Glauber dynamics of a lattice gas on the Shastry–Sutherland lattice

Every site of the Shastry–Sutherland lattice (each site has 4 axial bonds and 1 diagonal bond) has a particle (●) or none (○). A configuration's weight has a factor 1/2 per axial bond with both ends occupied, 3/2 per diagonal bond with both ends occupied and 2 per particle. At rate 1 each site is redrawn given the rest. Bound the generator's least nonzero decay rate Δ, for all large periodic systems whose sides are multiples of 6 cells.

All bounds and ranges are rounded outwards (lower limits down, upper ones up). The percentage width comes from the printed bounds.

Dobrushin's bound. A one-site difference between two coupled copies heals at rate 1. It spreads to a neighbour no faster than its influence, the total variation by which it changes that neighbour's law. So Δ ≥ 1 − Σ influence. Throughout, outside neighbours are treated as independent, even if shared or adjacent, which only adds cases. A site's law, as one neighbour (the partner) changes, with one row for each value of its odds:
other neighbours | odds ●:○ without the partner | P(●) if the partner is ●, ○ | influence
axial bond:
axial ●●●, diagonal ● | 3:8 | 3/19, 3/11 | 24/209
axial ●●●, diagonal ○ | 1:4 | 1/9, 1/5 | 4/45
axial ●●○, diagonal ● | 3:4 | 3/11, 3/7 | 12/77
axial ●●○, diagonal ○ | 1:2 | 1/5, 1/3 | 2/15
axial ●○○, diagonal ● | 3:2 | 3/7, 3/5 | 6/35
axial ●○○, diagonal ○ | 1:1 | 1/3, 1/2 | 1/6
axial ○○○, diagonal ● | 3:1 | 3/5, 3/4 | 3/20
axial ○○○, diagonal ○ | 2:1 | 1/2, 2/3 | 1/6
diagonal bond:
axial ●●●● | 1:8 | 3/19, 1/9 | 8/171
axial ●●●○ | 1:4 | 3/11, 1/5 | 4/55
axial ●●○○ | 1:2 | 3/7, 1/3 | 2/21
axial ●○○○ | 1:1 | 3/5, 1/2 | 1/10
axial ○○○○ | 2:1 | 3/4, 2/3 | 1/12
Here 1 − (4·6/35 + 1·0.1) gives Δ ≥ 3/14.

Pairs. Minus the generator is a sum H of projectors hₓ = 1 − (conditional average over site x), which commute unless adjacent, so H² ≥ H + Σ{h,h′} over bonds. Also {h,h′} ≥ −c(h + h′), with c the two sites' maximal correlation given the rest. The largest distinct values:
bond | their odds without each other | joint weights | c²
axial | 3:2, 3:2 | [[9,12], [12,8]] | 72²/(21·20·21·20) = 36/1225
diagonal | 1:1, 1:1 | [[3,2], [2,2]] | 2²/(5·4·5·4) = 1/100
So the largest c on each bond equals the largest influence, and this gains nothing on Dobrushin.

The coefficient of h may depend on the other sites, which h leaves alone. An exact check shows {h,h′} + ah + a′h′ ≥ 0 with these a, listed by the site's odds without its partner, for partner ●, ○:
axial bond: 3:8 → 0.18, 0.11; 1:4 → 0.17, 0.08; 3:4 → 0.19, 0.15; 3:2 → 0.18, 0.17; 3:1 → 0.15, 0.17; 2:1 → 0.18, 0.16; 1:2 → 0.19, 0.12; 1:1 → 0.2, 0.15
diagonal bond: 1:8 → 0.04, 0.08; 2:1 → 0.08, 0.1; 1:4 → 0.07, 0.08; 1:2 → 0.09, 0.11; 1:1 → 0.1, 0.12
Over its bonds, a site's a add up, for example, to 0.11 + 3·0.19 + 0.07 = 0.75 amid axial ●●●○, diagonal ●; 2·0.15 + 2·0.18 + 0.09 = 0.75 amid axial ●●○○, diagonal ●; 0.08 + 3·0.19 + 0.08 = 0.73 amid axial ●●●○, diagonal ○; 2·0.12 + 2·0.2 + 0.11 = 0.75 amid axial ●●○○, diagonal ○; 3·0.17 + 0.15 + 0.1 = 0.76 amid axial ●○○○, diagonal ●; 0.18 + 3·0.15 + 0.12 = 0.75 amid axial ●○○○, diagonal ○; 4·0.16 + 0.1 = 0.74 amid axial ○○○○, diagonal ○. The largest possible sum is 0.76, so Δ ≥ 0.24.

Clusters. A semidefinite program shares the products in H² among the bonds and the connected sets of k sites, so that each set's Σb{h,h′} + Σah is ≥ 0 for every boundary. Then Δ ≥ 1 − Σa, summed over the sets that contain a site.
k | shapes | boundary cases | Δ ≥ (each a constant) | Δ ≥ (each a depends on the neighbours) | unknowns in the latter | seconds
2 | 2 | 51 | 0.214 | 0.274 | 26 | 0.07
3 | 3 | 487 | 0.231 | 0.289 | 143 | 2
Without the positive products of non-neighbours, k = 3 gives 0.287.

Upper bound. Δ ≤ ⟨H²⟩/⟨H⟩ for any test function. Take Σεₓuₓ, with u = 1, 0 on ●, ○ and ε changing sign across axial bonds only. With dₓ = hₓuₓ, the ratio is 1 + 2Σ_bonds Re(ε*ε′)⟨dd′⟩/Σ_sites |ε|²⟨d²⟩. Each average lies between its extremes over all boundary conditions of a surrounding patch:
patch | ⟨d²⟩ | ⟨dd′⟩ axial | ⟨dd′⟩ diagonal | Δ ≤
9 sites (0.03 s) | 0.185 to 0.224 | 0.0279 to 0.0356 | −0.0209 to −0.0145 | 0.438
14 sites (0.08 s) | 0.195 to 0.222 | 0.0292 to 0.0344 | −0.0202 to −0.0159 | 0.403
20 sites (2 s) | 0.203 to 0.219 | 0.0302 to 0.0334 | −0.0199 to −0.0172 | 0.370
Per cell, the last is 1 + (−16·0.0302 − 4·0.0172)/(4·0.219). So 0.289 ≤ Δ ≤ 0.370, a width of 22% of the upper bound.